Size consistency of a 2-RDM bound: the π electrons of cyclopropenone with its O–C2 bond stretched to 1.80 Å, far from a copy

A. Cyclopropenone (C₃H₂O, SMILES O=C1C=C1, with its heavy atoms numbered from the left), with its O–C2 bond stretched from 1.19 to 1.80 Å. Bond lengths in Å: C2–C3, C2–C4 1.43; C3–C4 1.35. We keep 4 electrons in 4 atom-centred combinations of RHF/6-31G orbitals, and freeze the other 24. They are 1 = p(O), 2 = p(C2), 3 = p(C3), 4 = p(C4).

B is a copy of A, with orbitals 5, 6, 7 and 8.

H = Σ h_pq E_pq + ½ Σ (pq|rs)(E_pq E_rs − δ_qr E_ps), where E_pq = a_p†a_q + b_p†b_q, and a and b annihilate up and down electrons. Our bounds are for this finite model, defined by these rounded integrals, with h_pq = h_qp, (pq|rs) = (qp|rs) = (rs|pq) and all others zero. All energies are in millihartree.
h11 = −1528, h22 = −1180, h33 = −1074, h44 = −1074, h55 = −1528, h66 = −1180, h77 = −1074, h88 = −1074, h12 = −40, h13 = 3, h14 = 3, h23 = −106, h24 = −106, h34 = −132, h56 = −40, h57 = 3, h58 = 3, h67 = −106, h68 = −106, h78 = −132
(11|11) = 775, (11|22) = 276, (11|33) = 163, (11|44) = 163, (22|22) = 644, (22|33) = 313, (22|44) = 313, (33|33) = 636, (33|44) = 325, (44|44) = 636, (55|55) = 775, (55|66) = 276, (55|77) = 163, (55|88) = 163, (66|66) = 644, (66|77) = 313, (66|88) = 313, (77|77) = 636, (77|88) = 325, (88|88) = 636
(12|12) = 2, (23|23) = 3, (24|24) = 3, (34|34) = 4, (56|56) = 2, (67|67) = 3, (68|68) = 3, (78|78) = 4
(11|12) = −9, (11|13) = 4, (11|14) = 4, (11|23) = −3, (11|24) = −3, (22|12) = −10, (22|23) = −4, (22|24) = −4, (22|34) = 1, (33|12) = −4, (33|13) = 2, (33|23) = −6, (33|24) = 2, (33|34) = −7, (44|12) = −4, (44|14) = 2, (44|23) = 2, (44|24) = −6, (44|34) = −7, (55|56) = −9, (55|57) = 4, (55|58) = 4, (55|67) = −3, (55|68) = −3, (66|56) = −10, (66|67) = −4, (66|68) = −4, (66|78) = 1, (77|56) = −4, (77|57) = 2, (77|67) = −6, (77|68) = 2, (77|78) = −7, (88|56) = −4, (88|58) = 2, (88|67) = 2, (88|68) = −6, (88|78) = −7
(23|24) = 1, (23|34) = 1, (24|34) = 1, (67|68) = 1, (67|78) = 1, (68|78) = 1

A and B are so far apart that they don't interact, but we treat them as one system, so N = 8. Does the error of a lower bound add over the two, and how cheaply can we bound the energy E of the lowest singlet to within 0.07, using no density matrix that covers a whole molecule? The variational 2-RDM (two-electron reduced density matrix) lower bound, or bootstrap, is a semidefinite program. Its unknowns are the one- and two-body moments (expectation values), and it minimizes ⟨H⟩ under conditions that the true state meets. The moments that it finds, the minimizer, need not be those of any state. They can be taken real, and averaged over spin rotations, the changes of orbitals' signs that leave H unchanged and a common phase of A's orbitals. We start with the sum rules ⟨N⟩ = 8, ⟨E_pq N⟩ = 8⟨E_pq⟩ and ⟨S²⟩ = 0, and with ⟨O†O⟩ ≥ 0 for every O that removes two electrons (the P condition), adds two (Q) or moves one (G). At each step we try further conditions, going on to larger ones, up to a limit, if none gains much. We shortlist them by their results, and from that list keep the cheapest that meets the target, or else the cheapest that gains at least nine tenths as much as the best.

For orbital 1, say, α1 = a1†a1, β1 = b1†b1, α1′ = 1 − α1, n1 = E11, m1 = 2 − n1, q1 = n1 − 1, S1 is its spin, and s1 projects on single occupation. A configuration lists the number of electrons in each orbital. The upper bound comes from a trial state, here the lowest singlet eigenvector, at −7629.917. Its main configurations, with their weights rounded down, are 20112011 13.8%, 20112110 6.8%, 20112101 6.8%, 21102011 6.8%, 21012011 6.8%, 21102110 3.3%. Numbers are computed in floating point unless they are called proved. Proved bounds are rounded outwards. Unproved energies and gains can be off by 1 in their last digit, as we round them so that they add up. Working uses the printed numbers, an expectation value given without working uses the unrounded moments, and a 0 may be a small number rounded.

The best way to share the electrons is A with 4 electrons and spin 0, at −3814.9587, and B with 4 electrons and spin 0, at −3814.9587. On each alone, P, Q and G leave gaps of 0.223 and 0.223, which add up to 0.446. H has no terms that link A and B, so equally good minimizers can differ in the moments that do, and a difference or violation there may cost no energy.

Step 1. P, Q and G give −7630.954, which leaves a gap of 1.037. We show a few of the moments, rounded, in units of 10⁻⁴. We mostly pick ones that differ a lot from the trial state's, or that a test below depends on.
moment | meaning | trial state | minimizer
m1 | holes in p(O) of A | 696 | 750
m5 | holes in p(O) of B | 696 | 750
s6 | p(C2) of B singly occupied | 4230 | 4301
s7 | p(C3) of B singly occupied | 6010 | 6037
S2·S3 | spin correlation of p(C2) of A and p(C3) of A | −1373 | −1386
S2·S4 | spin correlation of p(C2) of A and p(C4) of A | −1373 | −1386
E21 | an electron from p(O) of A to p(C2) of A | 3198 | 3240
Against the trial state, the minimizer changes the terms of H that move no electrons by −1.60. Among the others, it saves most on moving an electron from p(O) of A to p(C2) of A (−0.45), then an electron from p(O) of B to p(C2) of B (−0.45).

From the trial state to the minimizer, A's mean number of electrons goes 4.0000 → 4.0000, its variance 0.0000 → 0.0009 and its squared spin 0.0000 → 0.0017. A's energy changes by −0.5183, and B's by −0.5183.

To find the numbered tests, we scan thousands of simple inequalities at the minimizer, and pick a few that it breaks, favouring short ones with a large estimated gain.

(1) X = α2 + α3 + α4 − 1 takes integer values, so X(X − 1) ≥ 0.
⟨½X(X − 1)⟩ = ⟨1 − α2 − α3 − α4 + α2α3 + α2α4 + α3α4⟩ = 10000 − 2489 − 3943 − 3943 + 184 + 184 + 2 = −5, which is impossible. The trial state gives 0.

(2) X = −q6 − q7 − q8, or 3 less the electrons in p(C2) of B, p(C3) of B and p(C4) of B, takes integer values, so X² ≥ X.
⟨X⟩ = ⟨−q6 − q7 − q8⟩ = −(−5023) − (−2114) − (−2114) = 9251
⟨X²⟩ = ⟨3 − s6 − s7 − s8 + 2 q6q7 + 2 q6q8 + 2 q7q8⟩ = 30000 − 4301 − 6037 − 6037 + 2(−280) + 2(−280) + 2(−1637) = 9231
⟨½X(X − 1)⟩ = ½(9231) − ½(9251) = −10, which is impossible. The trial state gives 1.9. Mixing in 10/11.9 ≈ 84% of the trial state would repair it, so alone it can close at most that much of the gap.

Erdahl's T1 condition is ⟨O†O + OO†⟩ ≥ 0 for any sum O of products of three annihilators. The three-body terms cancel. T2 is like T1, but for products of a creator followed by two annihilators. Braces limit O to some orbitals. Three sets in braces give the orbitals for each of O's three factors. Doublet or quartet limits O to that spin. We can ask that a few orbitals have a positive reduced density matrix, with only the electron numbers and spins that the other orbitals can complete. Its higher moments are new unknowns, shared with any other condition on those orbitals.
A condition's cost is its number of Lagrange multipliers: one for an equation or inequality, and r(r + 1)/2 for each spin block with r rows, which makes 6304 for P, Q and G. Its least eigenvalue is that of its matrix at the current minimizer, in the moments' units, with a row for each distinct product of operators. Its gain is the rise in the bound when we add it and solve again. A density matrix has a row for each allowed state. Higher moments are chosen to make the least eigenvalue as large as possible, even where kept conditions share them.
We usually include T1 or T2 on one whole molecule, drawn at random. To search for good orbitals for another condition, we estimate the gains of many choices, solve with up to three of the most promising, and list the best. Other candidates may just take the orbitals of a numbered test. In all we solve with 12 conditions, and list 8.
condition | cost | least eigenvalue | gain
(2) alone | 1 | – | 0.042
(1) for every choice of orbitals | 56 | – | 0.262
density matrix of {6,7,8} | 105 | −1.2 | 0.479
doublet T1 on {5,6,7,8} | 210 | −21 | 0.534
quartet T1 on {2,3,4,5,6,7,8} | 630 | −5.4 | 0.334
T2 on {6,7,8}†{5,6}{6,7,8} | 681 | −12 | 0.333
T1 on {1,5,6,7,8} | 875 | −21 | 0.534
T2 on {5,6,7,8} | 2380 | −27 | 0.545
We keep doublet T1 on {5,6,7,8}, and the gap falls to 0.503.

Step 2. The unit is now 10⁻⁵.
moment | meaning | trial state | minimizer
m1 | holes in p(O) of A | 6957 | 7422
s2 | p(C2) of A singly occupied | 42304 | 42916
S1·S2 | spin correlation of p(O) of A and p(C2) of A | −4268 | −4524
S2·S3 | spin correlation of p(C2) of A and p(C3) of A | −13730 | −13843
E21 | an electron from p(O) of A to p(C2) of A | 31983 | 32331

A's mean number of electrons goes 4.0000 → 4.0002, its variance 0.0000 → 0.0006 and its squared spin 0.0000 → 0.0004. A's energy changes by −0.593, and B's by +0.090.

(3) X = −q2 − q3 − q4, or 3 less the electrons in p(C2) of A, p(C3) of A and p(C4) of A, takes integer values, so X² ≥ X.
⟨X⟩ = ⟨−q2 − q3 − q4⟩ = −(−50285) − (−21135) − (−21135) = 92555
⟨X²⟩ = ⟨3 − s2 − s3 − s4 + 2 q2q3 + 2 q2q4 + 2 q3q4⟩ = 300000 − 42916 − 60360 − 60360 + 2(−2826) + 2(−2826) + 2(−16367) = 92326
⟨½X(X − 1)⟩ = ½(92326) − ½(92555) = −114.5, which is impossible. The trial state gives 19.2.

(4) This tests the amplitude for moving an electron from p(O) of A to p(C2) of A with the T1 operators u = a2a3a4 and v = a1a3a4, writing (u,v) for ⟨u†v + vu†⟩.
(u,u) = ⟨α2α3α4 + α2′α3′α4′⟩ = ⟨1 − α2 − α3 − α4 + α2α3 + α2α4 + α3α4⟩ = 100000 − 24858 − 39432 − 39432 + 1824 + 1824 + 18 = −56, which is already impossible
(v,v) = ⟨α1α3α4 + α1′α3′α4′⟩ = ⟨α1′ − α1′α3 − α1′α4 + α3α4⟩ = 3711 − 1828 − 1828 + 18 = 73
(u,v) = ⟨−a2†a1 + a2†a1α3 + a2†a1α4⟩ = −16165 + 8094 + 8094 = 23
For O = 4u − v, (O,O) = 16(−56) + 73 − 8(23) = −1007, which is impossible. The trial state gives 0.

A triangle inequality says that the probabilities of an occupation pattern on three spin orbitals and of its opposite have a nonnegative sum.
We solve with 10 conditions, and list 7.
condition | cost | least eigenvalue | gain
(3) for every choice of orbitals | 56 | – | 0.096
doublet T1 on {1,2,3,4} | 210 | −197 | 0.498
quartet T1 on {1,2,3,4,5,7} | 210 | −60 | 0.238
T1 on {1,2,3,4} | 220 | −197 | 0.498
T2 on {2,3,4}†{2,4}{3,4} | 276 | −55 | 0.121
all triangle inequalities | 1120 | −56 | 0.206
T2 on {5,6,7,8} | 2380 | −14 | 0.033
The last addition has cut the gain of T2 on {5,6,7,8} from 0.545 to 0.033. We keep doublet T1 on {1,2,3,4}, and the gap falls to 0.005.

In place of our additions, the density matrices of {1,2,3,4} and {5,6,7,8} would treat each molecule exactly, cost 1890 and leave 0.000. Since H conserves A's number of electrons, we could also fix it with further sum rules, and take the least of the bounds for all possible numbers. For those nearest the trial state's, P, Q and G alone then give −7121.726 for 3, −7630.595 for 4 and −7121.726 for 5.

T2′ extends T2 by letting each of its two squares add its own single annihilators, on any of the same orbitals, to O.
Our two additions cost 420, and meet the target. Leaving out each addition in turn would lose 0.498 and 0.498. For comparison, P, Q and G would leave 0.005 with all of T1 at a cost of 15792, or 0.000 with all of T2′ at a cost of 164856.

For the conditions that we kept, the Lagrange multipliers write H as a constant plus terms with nonnegative expectation values (a sum-of-squares certificate, too long to print). Rounding them and the trial state, checking in exact arithmetic and rounding the result outwards proves −7629.923 ≤ E ≤ −7629.917.
Evaluating the certificate in the trial state shows where the remaining gap is, rounded so as to add up: 0.005 in G. The other conditions have under 0.001 each.